Counting the levels of a sum of two powers

In the continuum in three dimensions, H = −∇² + V(r) (ħ = 1, mass ½), with V(r) = r^(2/3) − 4/r^(2/3). For E = 4, 3 and 2, limit the number N(ℓ) of levels below E with angular momentum ℓ, and the total Σ(2ℓ + 1)N(ℓ).

Limits and their constants are rounded outwards to the digits shown (lower ones down, upper ones up), before being turned into whole counts. The tables' limits and the percentages come from the printed numbers.

In t = ln r, N(ℓ) counts the levels of −d²/dt² − q below −λ², where λ = ℓ + ½ and q = r²(E − V). At E = 4, q = 4r^(4/3) + 4r² − r^(8/3), which peaks at r ≈ 6.7 and vanishes at 10.6. As q ≤ 70.55 ≤ 8.5², only ℓ ≤ 7 can count (Hardy). Each nodal interval needs its own share of ∫q₊^p dt, where q₊ = max(q, 0) (Bargmann for p = 1, otherwise Glaser–Martin–Grosse–Thirring):
∫q₊ dt ≈ 91.255, times 1/2, gives N ≤ 45.63/λ
∫q₊² dt ≈ 4303.3, times 3/16, gives N ≤ 806.9/λ³
∫q₊⁴ dt ≈ 1.4727×10⁷, times 945/8192, gives N ≤ 1699000/λ⁷
∫√q₊ dt ≈ 17.137, times 2/π, gives N ≤ 10.91, as V is monotonic (Calogero–Cohn)
Solvable wells in t, with y ∝ r^b, give both limits. Morse's c + A(2y − y²) has ⌈(√A − √(λ² − c))/|b| − ½⌉ levels. A negative count means none. Interval arithmetic proves:
(a) Aimed at ℓ = 5, y = (r/6.7)^(3/2) allows q ≥ −2.11 + 72(2y − y²), so N ≥ ⌈5.156 − 2√(λ² + 2.11)/3⌉.
(b) Aimed at ℓ = 0, y = (r/6.4)^(3/2) allows q ≥ −0.21 + 60(2y − y²), so N ≥ ⌈4.663 − 2√(λ² + 0.21)/3⌉.
(c) Aimed at ℓ = 0, y = (r/6.7)^(5/4) allows q ≤ 72(2y − y²), so N ≤ ⌈6.289 − 4λ/5⌉.
The table has the three integral limits that depend on λ, which are to be rounded down, and the lettered ones, which are to be rounded up. Then come the range that all the limits prove, Calogero and Cohn's included, and the true N from a validated node count.
ℓ | p=1 | p=2 | p=4 | (a) | (b) | (c) | proved | N
0 | 91.3 | 6460 | 218000000 | 4.13 | 4.21 | 5.89 | 5–6 | 5
1 | 30.5 | 240 | 99500 | 3.76 | 3.61 | 5.09 | 4–6 | 4
2 | 18.3 | 51.7 | 2790 | 3.22 | 2.96 | 4.29 | 4–5 | 4
3 | 13.1 | 18.9 | 265 | 2.62 | 2.30 | 3.49 | 3–4 | 3
4 | 10.2 | 8.86 | 45.5 | 2.003 | 1.64 | 2.69 | 3 | 3
5 | 8.30 | 4.85 | 11.2 | 1.36 | 0.98 | 1.89 | 2 | 2
6 | 7.02 | 2.94 | 3.47 | 0.71 | 0.31 | 1.09 | 1–2 | 1
7 | 6.09 | 1.92 | 1.28 | 0.06 | −0.35 | 0.29 | 1 | 1
The total, 135, is bracketed by 5 + 12 + 20 + 21 + 27 + 22 + 13 + 15 = 135 and 6 + 18 + 25 + 28 + 27 + 22 + 26 + 15 = 167. For ℓ ≤ 7, Bargmann alone allows 721, and all the integrals 317. Numerically, as λ rises from ½, N drops at λ ≈ 1.42, 2.98, 4.54, 6.09 and 7.63. These have Σλ ≈ 22.66 and Σλ³ ≈ 793.0, which are 50% and 98% of their Lieb–Thirring limits, 45.63 and 806.9.

At E = 3, q = 4r^(4/3) + 3r² − r^(8/3), which peaks at r ≈ 5.0 and vanishes at 8.00. As q ≤ 36.11 ≤ 6.5², only ℓ ≤ 5 can count. The integrals are about 48.000, 1155.7, 1034300 and 12.630, so N ≤ 24.01/λ, 216.7/λ³, 119400/λ⁷ and 8.05.
(a) Aimed at ℓ = 0, y = (r/5)^(3/2) allows q ≥ −0.01 + 35(2y − y²), so N ≥ ⌈3.444 − 2√(λ² + 0.01)/3⌉.
(b) Aimed at ℓ = 0, y = (r/5)^(5/4) allows q ≤ 37(2y − y²), so N ≤ ⌈4.367 − 4λ/5⌉.
ℓ | p=1 | p=2 | p=4 | (a) | (b) | proved | N
0 | 48.1 | 1740 | 15300000 | 3.10 | 3.97 | 4 | 4
1 | 16.1 | 64.3 | 6990 | 2.44 | 3.17 | 3–4 | 3
2 | 9.61 | 13.9 | 196 | 1.77 | 2.37 | 2–3 | 2
3 | 6.86 | 5.06 | 18.6 | 1.10 | 1.57 | 2 | 2
4 | 5.34 | 2.38 | 3.20 | 0.44 | 0.77 | 1 | 1
5 | 4.37 | 1.31 | 0.79 | −0.23 | −0.03 | 0 | 0
The total, 46, is bracketed by 4 + 9 + 10 + 14 + 9 = 46 and 4 + 12 + 15 + 14 + 9 = 54.

At E = 2, q = 4r^(4/3) + 2r² − r^(8/3), which peaks at r ≈ 3.6 and vanishes at 5.82. As q ≤ 17.55 ≤ 4.5², only ℓ ≤ 3 can count. The integrals are about 24.1803, 282.50, 59665 and 9.1292, so N ≤ 12.10/λ, 52.97/λ³, 6883/λ⁷ and 5.82.
(a) Aimed at ℓ = 0, y = (r/3.6)^(3/2) allows q ≥ 17(2y − y²), so N ≥ ⌈2.248 − 2λ/3⌉.
(b) Aimed at ℓ = 0, y = (r/3.6)^(5/4) allows q ≤ 18(2y − y²), so N ≤ ⌈2.895 − 4λ/5⌉.
ℓ | p=1 | p=2 | p=4 | (a) | (b) | proved | N
0 | 24.2 | 424 | 882000 | 1.91 | 2.50 | 2–3 | 3
1 | 8.07 | 15.7 | 403 | 1.24 | 1.70 | 2 | 2
2 | 4.84 | 3.40 | 11.3 | 0.58 | 0.90 | 1 | 1
3 | 3.46 | 1.24 | 1.07 | −0.09 | 0.10 | 0–1 | 0
The total, 14, is bracketed by 2 + 6 + 5 = 13 and 3 + 6 + 5 + 7 = 21.

Where the rounded working above lands on a short decimal, the bound is taken one unit further out, to allow for the digits not shown.